Raising a lower bound with many small moment matrices: the π electrons of vinyl chloride with its C1–C2 bond stretched to 2.20 Å

Vinyl chloride (C₂H₃Cl, SMILES C=CCl, with its heavy atoms numbered from the left), with its C1–C2 bond stretched from 1.32 to 2.20 Å. We keep 4 electrons in 3 atom-centred combinations of RHF/6-31G* orbitals, and freeze the other 28. They are 1 = p(C1), 2 = p(C2), 3 = p(Cl).

Let a_p and b_p remove an up and a down electron from orbital p, and E_pq = a_p†a_q + b_p†b_q. Then H = Σ h_pq E_pq + ½ Σ (pq|rs) (E_pq E_rs − δ_qr E_ps) is defined by these rounded integrals, with h_pq = h_qp and (pq|rs) = (qp|rs) = (rs|pq). Any others are set to zero. That can drop small repulsion integrals, apart from their mean field, which we add to h. With that and the rounding, this H is only a model of the active space. Energies are in millihartree.
h11 = −996, h22 = −1097, h33 = −1364, h12 = −27, h23 = −87
(11|11) = 545, (11|22) = 230, (11|33) = 150, (22|22) = 592, (22|33) = 272, (33|33) = 537
(12|12) = 3, (23|23) = 3
(11|12) = −11, (11|13) = 4, (11|23) = −2, (22|12) = −17, (22|13) = 3, (22|23) = −2, (33|12) = −3

E₀ is the lowest energy of this finite-basis H for 4 electrons with total spin 0. ⟨H⟩ is linear in the moments γ_pq = ⟨E_pq⟩ and Γ(pq|rs) = ⟨E_pq E_rs⟩ − δ_qr γ_ps, the spin-free one- and two-electron reduced density matrices (RDMs). As H is real, we can take the state to be real, with γ_pq = γ_qp and Γ(pq|rs) = Γ(rs|pq) = Γ(qp|sr). Minimizing ⟨H⟩ over all values of the moments that meet a chosen set of necessary conditions is a semidefinite program, and gives a lower bound (the variational 2-RDM method, or bootstrap).

Our operators are the excitations E_pq, the triplet excitations M_pq = √6 b_p†a_q, the singlet pairs S_pq = b_q a_p + b_p a_q, the triplet pairs T_pq = √6 a_q a_p, the hole pairs S† and T†, and c_p = √2 a_p and c†. The square roots only clear fractions. Averaging a state over all directions of its spin leaves γ and Γ unchanged, so we always do so, for trial states too. Then γ and Γ determine the averages of our operators' products. Normal ordering gives
⟨E_pq†E_rs⟩ = δ_pr γ_qs + Γ(qp|rs)
⟨M_pq†M_rs⟩ = 3δ_pr γ_qs − Γ(qp|rs) − 2Γ(qs|rp)
⟨S_pq†S_rs⟩ = Γ(pr|qs) + Γ(ps|qr)
For holes, add 2δ_pq w_rs + 2δ_rs w_pq − δ_ps w_rq − δ_rq w_ps to each Γ(pq|rs), where w = δ − γ.

The N-representability conditions that we impose are:
- Sum rules, two for the number of electrons and one for the total spin: R = Σ γ_pp − 4, R_pq = Σ_r Γ(pq|rr) − 3γ_pq and V_pq = Σ_r Γ(pr|rq) are zero.
- Box bounds: 0 ≤ γ_pp ≤ 2, 0 ≤ Γ(pp|qq) ≤ 4, and any other γ is within ±1 and Γ within ±2.
- ⟨A†A⟩ ≥ 0 for each single operator A above.
- The square O†O has ⟨O†O⟩ ≥ 0 for every real combination O of the operators in a chosen basis, so that their moment matrix ⟨A†B⟩ is positive semidefinite. It has a block for each type of operator, and the constant 1 counts as type E. Complete blocks give the P (S, T), Q (S†, T†) and G (E, M) conditions. With only two holes, Q alone would already be exact.

This H is small enough to diagonalize, so we do that first. To make a trial state, we take the main kets of the exact lowest state, and optimize and round their amplitudes. This trial state, which we don't normalize, gives an upper bound. In its kets, pq creates the singlet pair a_p†b_q† + a_q†b_p†, and pp creates a_p†b_p†.
ψ = 50|12 33⟩ + 27|11 33⟩ − 11|13 22⟩ + 9|11 23⟩ + 9|22 33⟩ + 2|11 22⟩
Its energy is U ≈ −3264.671. The orbitals hold 1.13, 0.94 and 1.93 electrons. By the gap we mean U minus the lower bound, and by a gain or loss a rise or fall of the lower bound. We also solve with complete blocks beforehand, and use that bound and E₀ to judge our progress and decide when to stop.

We start with an empty basis. The bound is then −3568.

Small matrices are cheaper than large ones, so instead of enlarging that basis we now choose small sets of operators of one type, and require each set's own moment matrix to be positive semidefinite. Sets may overlap. A step can start a new set, extend one, or merge two, and its cost is the number of new entries below the diagonal. At each step we look for moves that would rule out the current minimizer, and shortlist them by cheap estimates that use ψ. We try each candidate by solving again, and keep the one that gains most for its cost. Those that we show or work through are picked afterwards: the best of each sort of move, and a random sample of the others. Choices are made before rounding, and ties or very near ties are broken arbitrarily. Gains, losses and computed bounds follow from the rounded gaps, so a very small gain or loss shows as zero. Moments, matrix entries, weights and other diagnostics are each rounded from unrounded values, so they can disagree in the last digits, or show as zero when small. Numbers are computed in floating point unless they are called proved. Proved bounds are rounded outwards, and the windows between them come from the printed numbers. By the minimizer we mean the optimal moments, taken near their analytic centre if they aren't unique.

Step 1, showing only what we keep:
step | gap | choice | cost | gain
1 | 303 | start {T12, T13} | 1 | 156

Step 2. The gap is 147.2. We try 22 candidates, and show 6.
The off-diagonal moments that lower the minimizer's energy most, relative to ψ, are Γ(12|22) = 2 (0.18 in ψ; coefficient −34 in ⟨H⟩, counting every term with this moment), γ12 = 1 (0.61 in ψ; coefficient −54 in ⟨H⟩) and Γ(11|13) = −2 (−0.15 in ψ; coefficient 8 in ⟨H⟩).
The minimizer has Γ(12|22) = 2 (0.18 in ψ; coefficient −34 in ⟨H⟩), γ22 = 1, Γ(11|22) = 1.08, Γ(12|21) = 0.84 and Γ(22|22) = 0. For O = M12 + 0.8 M22,
⟨O†O⟩ = [3γ22 − 2Γ(11|22) − Γ(12|21)] + 0.64[3γ22 − 3Γ(22|22)] − 4.8Γ(12|22) = 0.00 + 1.92 − 9.60 = −7.68, against 0.94 in ψ.
candidate | a violated O | ⟨O†O⟩ | in ψ | cost | gain
start {E22, E31} | E31 + 0.8 E22 | −2.5 | 0.41 | 1 | 10.3
start {M11, M31} | M31 − 0.8 M11 | −7.6 | 1.0 | 1 | 13.8
start {M12, M22} | M12 + 0.8 M22 | −7.7 | 0.94 | 1 | 23.6
start {S11, S13} | S11 + 0.9 S13 | −6.1 | 1.0 | 1 | 13.7
start {S12†, S22†} | S22† − 0.6 S12† | −1.7 | 2.1 | 1 | 11.5
start {S23†, S33†} | S23† + S33† | −9.0 | 0.03 | 1 | 9.1
We start {M12, M22}.

The dual solution is a certificate: it writes ⟨H⟩ as the bound plus nonnegative terms, such as weighted squares. A term's slack is its value in ψ, so the slacks add up to the gap and show where the bound, or ψ, falls short. In a tight certificate, an operator's square can therefore have a large weight only if the operator nearly annihilates ψ. A certificate's split into squares isn't unique, so squares that we quote in different places can come from different splits.

Step 3. The gap is 123.6. We try 22 candidates, and show 3.
Terms with most slack, taking at most one from each block: 72(1 − γ12) has 28; 16(2 + Γ(13|32)) has 22; the square of S22† with weight 37 has 17.
The minimizer has Γ(11|12) = 1.93 (0.47 in ψ; coefficient −22 in ⟨H⟩), γ11 = 1.07, Γ(11|11) = 0.15, Γ(11|22) = 1.08 and Γ(12|21) = 0.85. For O = M21 + 0.8 M11,
⟨O†O⟩ = [3γ11 − 2Γ(11|22) − Γ(12|21)] + 0.64[3γ11 − 3Γ(11|11)] − 4.8Γ(11|12) = 0.20 + 1.77 − 9.26 = −7.29, against 0.16 in ψ.
candidate | a violated O | ⟨O†O⟩ | in ψ | cost | gain
start {M11, M21} | M21 + 0.8 M11 | −7.3 | 0.16 | 1 | 40.4
start {M12, M33} | M12 − M33 | −5.8 | 0.20 | 1 | 15.6
start {S12†, S22†} | S22† + 0.6 S12† | −1.6 | 0.01 | 1 | 42.9
We start {S12†, S22†}.

Step 4. The gap is 80.7. We try 21 candidates, and show 8.
Slack in each block or other part of the certificate, leaving out any that rounds to zero: box bounds 68, single operators 5, M 5, S† 1, T 2.
Terms with most slack: 16(2 + Γ(13|32)) has 22; 8.0(2 + Γ(11|13)) has 15; 6.0(2 + Γ(13|22)) has 11.
The minimizer has Γ(11|13) = −2 (−0.15 in ψ; coefficient 8 in ⟨H⟩), Γ(11|11) = 0.15, Γ(11|33) = 2.06 and Γ(13|31) = −0.90. For O = S11 + 0.9 S13,
⟨O†O⟩ = 2Γ(11|11) + 0.81[Γ(11|33) + Γ(13|31)] + 3.6Γ(11|13) = 0.30 + 0.94 − 7.20 = −5.96, against 1.0 in ψ.
candidate | a violated O | ⟨O†O⟩ | in ψ | cost | gain
add M33 to {M12, M22} | M12 − M33 | −7.8 | 0.20 | 2 | 21.7
start {E13, E23} | E13 + E23 | −2.0 | 0.71 | 1 | 16.0
start {E31, E32} | E31 + E32 | −2.5 | 0.13 | 1 | 19.6
start {M11, M31} | M31 − 0.8 M11 | −7.8 | 1.0 | 1 | 15.5
start {M21, M33} | M21 − M33 | −7.6 | 0.79 | 1 | 19.5
start {M31, M32} | M31 − M32 | −8.0 | 0.01 | 1 | 21.6
start {S11, S13} | S11 + 0.9 S13 | −6.0 | 1.0 | 1 | 13.5
start {S11, S22} | S11 + S22 | −7.4 | 1.1 | 1 | 5.5
We start {M31, M32}.

Step 5. The gap is 59.1. We try 19 candidates, and show 6.
Terms with most slack: 8.0(2 + Γ(11|13)) has 15; 6.0(2 + Γ(13|22)) has 11; 4.0(2 + Γ(23|33)) has 9.
Off the diagonal, the energy is lowered most by Γ(11|13) = −2 (−0.15 in ψ; coefficient 8 in ⟨H⟩), Γ(13|22) = −2 (−0.22 in ψ; coefficient 6 in ⟨H⟩) and γ23 = 0.30 (0.26 in ψ; coefficient −174 in ⟨H⟩).
candidate | a violated O | ⟨O†O⟩ | in ψ | cost | gain
add M33 to {M31, M32} | M31 + M33 | −14 | 0.2 | 2 | 22.9
start {E13, E22} | E13 + E22 | −1.8 | 1.5 | 1 | 5.5
start {M11, M31} | M31 − 0.8 M11 | −7.9 | 1.0 | 1 | 15.3
start {S11, S22} | S11 + S22 | −7.3 | 1.1 | 1 | 5.4
start {S13†, S33†} | S13† − S33† | −9.3 | 0.05 | 1 | 14.0
start {S23†, S33†} | S23† + S33† | −9.2 | 0.03 | 1 | 9.2
We start {M11, M31}.

Step 6. The gap is 43.8. We try 20 candidates, and show 6.
Slack by part: box bounds 32.0, single operators 3.6, M 6.0, S† 0.2, T 2.0.
Off the diagonal, the energy is lowered most by Γ(13|22) = −2 (−0.22 in ψ; coefficient 6 in ⟨H⟩), γ23 = 0.31 (0.26 in ψ; coefficient −174 in ⟨H⟩) and Γ(12|12) = −2 (0.08 in ψ; coefficient 3 in ⟨H⟩).
candidate | a violated O | ⟨O†O⟩ | in ψ | cost | gain
add M23 to {M31, M32} | M32 − 0.8 M23 | −7.4 | 2.2 | 2 | 5.2
add M33 to {M31, M32} | M32 − M33 | −13 | 0.3 | 2 | 9.5
add S11† to {S12†, S22†} | S11† + S22† | −7.6 | 0.83 | 2 | 14.2
start {E13, E22} | E13 + E22 | −1.9 | 1.5 | 1 | 5.6
start {M23, M33} | M33 − 0.8 M23 | −7.4 | 3.4 | 1 | 6.8
start {S23†, S33†} | S23† + S33† | −9.2 | 0.03 | 1 | 9.3
We start {S23†, S33†}.

Step 7. The gap is 34.5. We try 19 candidates, and show 7.
Terms with most slack: 6.0(2 + Γ(13|22)) has 11; 3.0(2 + Γ(12|12)) has 6.
candidate | a violated O | ⟨O†O⟩ | in ψ | cost | gain
add S11† to {S12†, S22†} | S11† + S22† | −7.6 | 0.83 | 2 | 14.1
add S33† to {S12†, S22†} | S22† + S33† | −7.6 | 0.54 | 2 | 6.0
add S22† to {S23†, S33†} | S22† + S33† | −7.6 | 0.54 | 2 | 6.0
start {E22, E31} | E31 + 0.8 E22 | −2.3 | 0.41 | 1 | 9.2
start {M12, M32} | M12 − M32 | −8.3 | 0.08 | 1 | 5.5
start {M23, M32} | M32 − 0.8 M23 | −7.4 | 2.2 | 1 | 5.1
start {S22, S33} | S22 + 0.7 S33 | −3.5 | 2.1 | 1 | 4.3
We start {E22, E31}.

Step 8. The gap is 25.28. We try 18 candidates, and show 7.
candidate | a violated O | ⟨O†O⟩ | in ψ | cost | gain
merge {S12†, S22†} and {S23†, S33†} | S22† + S33† + 0.1 S23† | −7.7 | 0.51 | 4 | 6.00
add S11† to {S12†, S22†} | S11† + S22† | −7.6 | 0.83 | 2 | 14.96
start {E12, E21} | E12 + E21 | −0.49 | 3.7 | 1 | 0.72
start {E23, E32} | E32 + 0.8 E23 | −2.4 | 0.82 | 1 | 4.98
start {M23, M32} | M32 − 0.8 M23 | −7.4 | 2.2 | 1 | 5.10
start {S11, S22} | S11 + S22 | −7.2 | 1.1 | 1 | 5.42
start {S11†, S12†} | S11† + 0.3 S12† | −0.14 | 0.023 | 1 | 8.74
We start {S11†, S12†}.

Step 9. The gap is 16.54. We try 18 candidates, and show 6.
Terms with most slack: 3.0(2 + Γ(12|12)) has 6.2; 3.0(2 + Γ(23|23)) has 6.1.
Off the diagonal, the energy is lowered most by γ23 = 0.31 (0.26 in ψ; coefficient −174 in ⟨H⟩), Γ(12|12) = −2 (0.08 in ψ; coefficient 3 in ⟨H⟩), Γ(23|23) = −2 (0.02 in ψ; coefficient 3 in ⟨H⟩) and Γ(11|13) = −0.24 (−0.15 in ψ; coefficient 8 in ⟨H⟩).
The minimizer has Γ(12|12) = −2 (0.08 in ψ; coefficient 3 in ⟨H⟩), Γ(23|23) = −2 (0.02 in ψ; coefficient 3 in ⟨H⟩), Γ(11|11) = 0.34, Γ(13|13) = 0, Γ(22|22) = 0.06 and Γ(33|33) = 1.82. For O = S22 + 0.7 S11 + 0.5 S33,
⟨O†O⟩ = 2Γ(22|22) + 0.98Γ(11|11) + 0.5Γ(33|33) + 2.8Γ(12|12) + 2Γ(23|23) + 1.4Γ(13|13) = 0.12 + 0.33 + 0.91 − 5.60 − 4.00 + 0.00 = −8.24, against 1.7 in ψ.
candidate | a violated O | ⟨O†O⟩ | in ψ | cost | gain
merge {S12†, S22†} and {S11†, S12†} | S11† + S22† | −7.6 | 0.83 | 1 | 6.22
add S11† to {S12†, S22†} | S11† + S22† | −7.6 | 0.83 | 2 | 6.22
start {E12, E21} | E12 + 0.9 E21 | −0.44 | 3.3 | 1 | 0.74
start {S11, S22, S33} | S22 + 0.7 S11 + 0.5 S33 | −8.2 | 1.7 | 3 | 10.51
start {S11†, S22†, S33†} | S22† + 0.7 S11† + 0.7 S33† | −11 | 0.8 | 3 | 11.78
start {S22†, S33†} | S22† + S33† | −7.6 | 0.54 | 1 | 5.99
We merge {S12†, S22†} and {S11†, S12†}.

Step 10. The gap is 10.32. We try 18 candidates, and show 6.
Off the diagonal, the energy is lowered most by γ23 = 0.31 (0.26 in ψ; coefficient −174 in ⟨H⟩), Γ(23|23) = −2 (0.02 in ψ; coefficient 3 in ⟨H⟩) and Γ(11|13) = −0.24 (−0.15 in ψ; coefficient 8 in ⟨H⟩).
The minimizer has Γ(23|23) = −2 (0.02 in ψ; coefficient 3 in ⟨H⟩), γ22 = 0.93, γ33 = 1.91, Γ(22|22) = 0.06 and Γ(33|33) = 1.82. For O = S22† + S33†,
⟨O†O⟩ = [4 − 4γ22 + 2Γ(22|22)] + [4 − 4γ33 + 2Γ(33|33)] + 4Γ(23|23) = 0.40 + 0.00 − 8.00 = −7.60, against 0.54 in ψ.
candidate | a violated O | ⟨O†O⟩ | in ψ | cost | gain
merge {S23†, S33†} and {S11†, S12†, S22†} | S22† + S33† + 0.1 S12† − 0.02 S11† | −7.8 | 0.36 | 6 | 5.98
add M12 to {M31, M32} | M32 − 0.9 M12 | −0.95 | 0.068 | 2 | 0.00
add S13† to {S23†, S33†} | S13† − S33† | −1.3 | 0.05 | 2 | 0.00
add S22† to {S23†, S33†} | S22† + S33† | −7.6 | 0.54 | 2 | 5.98
add S33† to {S11†, S12†, S22†} | S22† + S33† | −7.6 | 0.54 | 3 | 5.98
start {S22†, S33†} | S22† + S33† | −7.6 | 0.54 | 1 | 5.98
We start {S22†, S33†}.

Step 11. The gap is 4.34. We try 18 candidates, and show 5.
Terms with most slack: the square of M32 − 0.49 M31 with weight 39 has 1.8; the square of T12 − 0.29 T13 with weight 105 has 1.4; the square of E31 + 0.33 E22 with weight 9.2 has 0.7.
The minimizer has Γ(13|22) = −0.33 (−0.22 in ψ; coefficient 6 in ⟨H⟩), γ13 = −0.12 (−0.18 in ψ; coefficient 0 in ⟨H⟩), γ11 = 1.16, γ22 = 0.93, Γ(13|31) = −1.05 and Γ(22|22) = 0.06. For O = E31 + 0.8 E22 − 0.6,
⟨O†O⟩ = [γ11 + Γ(13|31)] + 0.64[γ22 + Γ(22|22)] + 0.36 + 1.6Γ(13|22) − 1.2γ13 − 0.96γ22 = 0.110 + 0.634 + 0.360 − 0.528 + 0.144 − 0.893 = −0.173, against 0.10 in ψ.
candidate | a violated O | ⟨O†O⟩ | in ψ | cost | gain
merge {M12, M22} and {M31, M32} | M32 − 0.9 M12 − 0.1 M31 | −1.0 | 0.06 | 4 | 0.13
add the constant to {E22, E31} | E31 + 0.8 E22 − 0.6 | −0.17 | 0.10 | 2 | 0.00
add E11 to {E22, E31} | E31 + 0.5 E22 − 0.14 E11 | −0.011 | 0.082 | 2 | 0.08
add M33 to {M31, M32} | M31 + M33 | −1.5 | 0.23 | 2 | 0.00
start {M23, M33} | M33 + 0.3 M23 | −0.013 | 0.016 | 1 | 0.25
We start {M23, M33}.

Step 12. The gap is 4.09. We try 18 candidates, and show 8.
Slack by part: E 0.65, M 3.15, S† 0.29.
candidate | a violated O | ⟨O†O⟩ | in ψ | cost | gain
add E11 to {E22, E31} | E31 + 0.4 E22 − 0.1 E11 | −0.0084 | 0.063 | 2 | 0.06
add M12 to {M31, M32} | M32 − 0.9 M12 | −0.91 | 0.068 | 2 | 0.00
add M33 to {M31, M32} | M31 + M33 | −1.5 | 0.23 | 2 | 0.00
add M31 to {M23, M33} | M31 + M33 | −1.5 | 0.23 | 2 | 0.00
add M32 to {M23, M33} | M33 − 0.7 M32 + 0.3 M23 | −0.075 | 0.073 | 2 | 0.64
start {M12, M32} | M32 − 0.9 M12 | −0.91 | 0.068 | 1 | 0.00
start {M31, M33} | M31 + M33 | −1.5 | 0.23 | 1 | 0.00
start {S13†, S23†} | S13† + 0.5 S23† | −0.010 | 0.027 | 1 | 0.39
We start {S13†, S23†}.

Step 13. The gap is 3.70. We try 18 candidates, and show 7.
The minimizer has Γ(12|23) = 0.04 (0.33 in ψ; coefficient 0 in ⟨H⟩), Γ(13|22) = −0.32 (−0.22 in ψ; coefficient 6 in ⟨H⟩), γ22 = 0.93, Γ(11|22) = 0.97, Γ(12|21) = 0.73, Γ(22|33) = 1.77 and Γ(23|32) = −0.79. For O = M32 − 0.9 M12,
⟨O†O⟩ = [3γ22 − 2Γ(22|33) − Γ(23|32)] + 0.81[3γ22 − 2Γ(11|22) − Γ(12|21)] + 1.8[Γ(12|23) + 2Γ(13|22)] = 0.04 + 0.10 − 1.08 = −0.94, against 0.068 in ψ.
candidate | a violated O | ⟨O†O⟩ | in ψ | cost | gain
merge {S23†, S33†} and {S13†, S23†} | S13† − S33† | −1.2 | 0.05 | 1 | 0.00
add E33 to {E22, E31} | E31 + 0.9 E22 − 0.4 E33 | −0.39 | 0.17 | 2 | 0.00
add M12 to {M31, M32} | M32 − 0.9 M12 | −0.94 | 0.068 | 2 | 0.00
add M31 to {M23, M33} | M31 + M33 | −1.4 | 0.23 | 2 | 0.00
add M32 to {M23, M33} | M33 − 0.6 M32 + 0.3 M23 | −0.039 | 0.058 | 2 | 0.39
add S13† to {S22†, S33†} | S13† − S33† | −1.2 | 0.05 | 2 | 0.00
start {M12, M32} | M32 − 0.9 M12 | −0.94 | 0.068 | 1 | 0.00
We add M32 to {M23, M33}.

Steps 14 to 17, showing only what we keep:
step | gap | choice | cost | gain
14 | 3.31 | add E11 to {E22, E31} | 2 | 0.10
15 | 3.21 | add M11 to {M23, M32, M33} | 3 | 0.04
16 | 3.17 | merge {S23†, S33†} and {S22†, S33†} | 1 | 2.62
17 | 0.546 | add E21 to {E11, E22, E31} | 3 | 0.415

We stop here, because the gap meets our target of 0.340. We did try 18 more candidates, which would have gained up to 0.003, but we leave them out. We end with 9 sets and 23 entries, for which the bound is −3264.802 and the gap is 0.131:
set | loss if removed
E11, E21, E22, E31 | 10.61
M12, M22 | 0.000
M31, M32 | 0.000
M11, M31 | 0.130
M11, M23, M32, M33 | 0.357
S11†, S12†, S22† | 60.3
S13†, S23† | 0.114
S22†, S23†, S33† | 4.09
T12, T13 | 0.000
Merging all the sets of each type would take 43 entries and leave a gap of 0.070.

Completing every block, which gives all of P, Q and G, would leave a gap of 0.070. Adding the T1 and T2 conditions as well, ⟨O†O + OO†⟩ ≥ 0 for every cubic O, would leave 0.070.

For a proof in whole numbers, we take the conditions that we chose, and leave out operators or split blocks wherever that loses little. We then search for whole numbers near their sum-of-squares certificate for 20⟨H⟩, by lattice reduction and simulated annealing, having found nothing good enough for 10⟨H⟩. Each Gram matrix Z below is given by its lower triangle. It is positive semidefinite, since in Gaussian elimination no pivot is negative, and a zero pivot has only zeros beside it, and so Σ Z_AB ⟨A†B⟩ ≥ 0.

E31: 668
E21: 136 28
E22: 60 12 6
E11: 2 0 0 1
Pivots: 668, 0.31, 0.46, 0

M31: 140
M11: −26 5
Pivots: 140, 0.17

M32: 2110
M11: −490 114
M23: 112 −26 6
Pivots: 2110, 0.21, 0.05

S11†: 2764
S22†: 15 832
S12†: 512 446 331
Pivots: 2764, 832, 0.02

S23†: 724
S13†: 592 486
Pivots: 724, 1.9

S23†: 2603
S33†: 862 1934
S22†: 842 183 279
Pivots: 2603, 1649, 1.1

Sum rules: −8444 R + 359 R11 − 1304 R12 + 3910 R22 − 1112 R23 + 2435 R33 − 81 V11 − 1184 V12 − 218 V22 − 2336 V23 − 933 V33
Subtract the averages of all these from 20⟨H⟩. For example, these coefficients of 20⟨H⟩ split as follows:
γ12: −1080 = 24 (E) − 5016 (S†) + 3912 (sum rules)
γ23: −3480 = −6816 (S†) + 3336 (sum rules)
Γ(11|12): −440 = 2048 (S†) − 2488 (sum rules)
Γ(11|23): −80 = 1032 (M) − 1112 (sum rules)
Γ(12|21): 60 = 28 (E) + 331 (S†) − 299 (sum rules)
Γ(12|22): −680 = 24 (E) + 1784 (S†) − 2488 (sum rules)
Γ(12|33): −120 = 1184 (S†) − 1304 (sum rules)
Γ(23|32): 60 = −2116 (M) + 3327 (S†) − 1151 (sum rules)
Every moment cancels, and the remainder is −65300.
So E₀ ≥ −65300/20. The computed bound was −3264.802, so this shorter proof gives up 0.198.

With the trial state, we have proved −3265.000 ≤ E₀ ≤ −3264.670, a window of 0.330. Our earlier diagonalization gave E₀ ≈ −3264.740, so the lower bound is off by 0.260 and the upper by 0.070.